Two coupled potential curves

(a) A particle on the line with two internal states has H = −d²/dx² + [[V₁, C], [C, V₂]] (ħ²/2m = 1), with V₁ = 4x² + x, V₂ = x² − 6x and C = 3. Enclose its lowest energy E₀.
(b) As in (a), with V₂ = x² − 6x + 1.
(c) As in (a), with V₂ = x² − 6x + 2.

Bounds are rounded outwards (lower ones down, upper ones up). Gaps and percentages come from the rounded numbers as printed.

(a) Each channel obeys −d²/dx² ≥ W′ − W² with a W of its own. So with Uᵢ = Vᵢ + Wᵢ′ − Wᵢ², H ≥ E if U₁ > E and (U₁ − E)(U₂ − E) ≥ C² everywhere.

The uncoupled oscillators' W₁ = 2x + 1/4 and W₂ = x − 3 give the constants 31/16 and −8, so E₀ ≥ −97/32 − √((159/32)² + 9) > −8.8355.

Take W₁ = W₂ = 5x/6 − 7/3, and E = −135/16. Then
  U₁ − E = 119x²/36 + 44x/9 + 551/144 = (119/36)(x + 88/119)² + 11531/5712
  U₂ − E = 11x²/36 − 19x/9 + 551/144
  (U₁ − E)(U₂ − E) − C² = 1309x⁴/1296 − 1777x³/324 + 1007x²/288 + 13775x/1296 + 116977/20736 = (1309/1296)(x² − 3554x/1309 − 2)² + (343/18972)(x − 527/56)² + 16759x²/229152
so E₀ ≥ −135/16 = −8.4375.

Upper bound. Put exp(−a(x − bᵢ)²/2) in channel i, with overlap exp(−a(b₁ − b₂)²/4). For a = 1, b₁ = 5/2 and b₂ = 3, the channels' energies are 1/2 + 2 + 55/2 = 30 and 1/2 + 1/2 − 9 = −8, and their coupling is 3e^(−1/16). So E₀ ≤ 11 − √(19² + 9e^(−1/8)) < −8.2078.

So −8.4375 ≤ E₀ ≤ −8.2078, a gap of 24% of the height above the lower adiabatic curve's minimum (0.977). Numerically (uncertified) E₀ ≈ −8.21258. On the same scale the lower bounds −8.8355 and −8.4375 miss it by 64% and 23%, and the upper by 0.49%.

(b) The uncoupled oscillators' W₁ = 2x + 1/4 and W₂ = x − 3 give the constants 31/16 and −7, so E₀ ≥ −81/32 − √((143/32)² + 9) > −7.914.

Take W₁ = W₂ = 3x/4 − 9/4, and E = −15/2. Then
  U₁ − E = 55x²/16 + 35x/8 + 51/16 = (55/16)(x + 7/11)² + 79/44
  U₂ − E = 7x²/16 − 21x/8 + 67/16
  (U₁ − E)(U₂ − E) − C² = 385x⁴/256 − 455x³/64 + 551x²/128 + 637x/64 + 1113/256 = (385/256)(x² − 26x/11 − 7/5)² + 5x²/44 + 7/5
so E₀ ≥ −15/2 = −7.5.

For a = 1, b₁ = 5/2 and b₂ = 3, the channels' energies are 1/2 + 2 + 55/2 = 30 and 1/2 + 1/2 − 8 = −7, and their coupling is 3e^(−1/16). So E₀ ≤ 23/2 − √((37/2)² + 9e^(−1/8)) < −7.213.

So −7.500 ≤ E₀ ≤ −7.213, a gap of 29% of the height above the lower adiabatic curve's minimum (0.974). Numerically (uncertified) E₀ ≈ −7.2190. On the same scale the lower bounds −7.914 and −7.500 miss it by 71% and 29%, and the upper by 0.62%.

(c) The uncoupled oscillators' W₁ = 2x + 1/4 and W₂ = x − 3 give the constants 31/16 and −6, so E₀ ≥ −65/32 − √((127/32)² + 9) > −7.007.

Take W₁ = W₂ = 3x/4 − 17/8, and E = −13/2. Then
  U₁ − E = 55x²/16 + 67x/16 + 175/64 = (55/16)(x + 67/110)² + 321/220
  U₂ − E = 7x²/16 − 45x/16 + 303/64
  (U₁ − E)(U₂ − E) − C² = 385x⁴/256 − 1003x³/128 + 2915x²/512 + 6213x/512 + 16161/4096 = (x + 1/2)²[(385/256)(x − 2391/770)² + 6543/49280] + (3/128)(x − 7/2)²
so E₀ ≥ −13/2 = −6.5.

For a = 1, b₁ = 5/2 and b₂ = 3, the channels' energies are 1/2 + 2 + 55/2 = 30 and 1/2 + 1/2 − 7 = −6, and their coupling is 3e^(−1/16). So E₀ ≤ 12 − √(18² + 9e^(−1/8)) < −6.219.

So −6.500 ≤ E₀ ≤ −6.219, a gap of 29% of the height above the lower adiabatic curve's minimum (0.972). Numerically (uncertified) E₀ ≈ −6.2260. On the same scale the lower bounds −7.007 and −6.500 miss it by 80% and 28%, and the upper by 0.72%.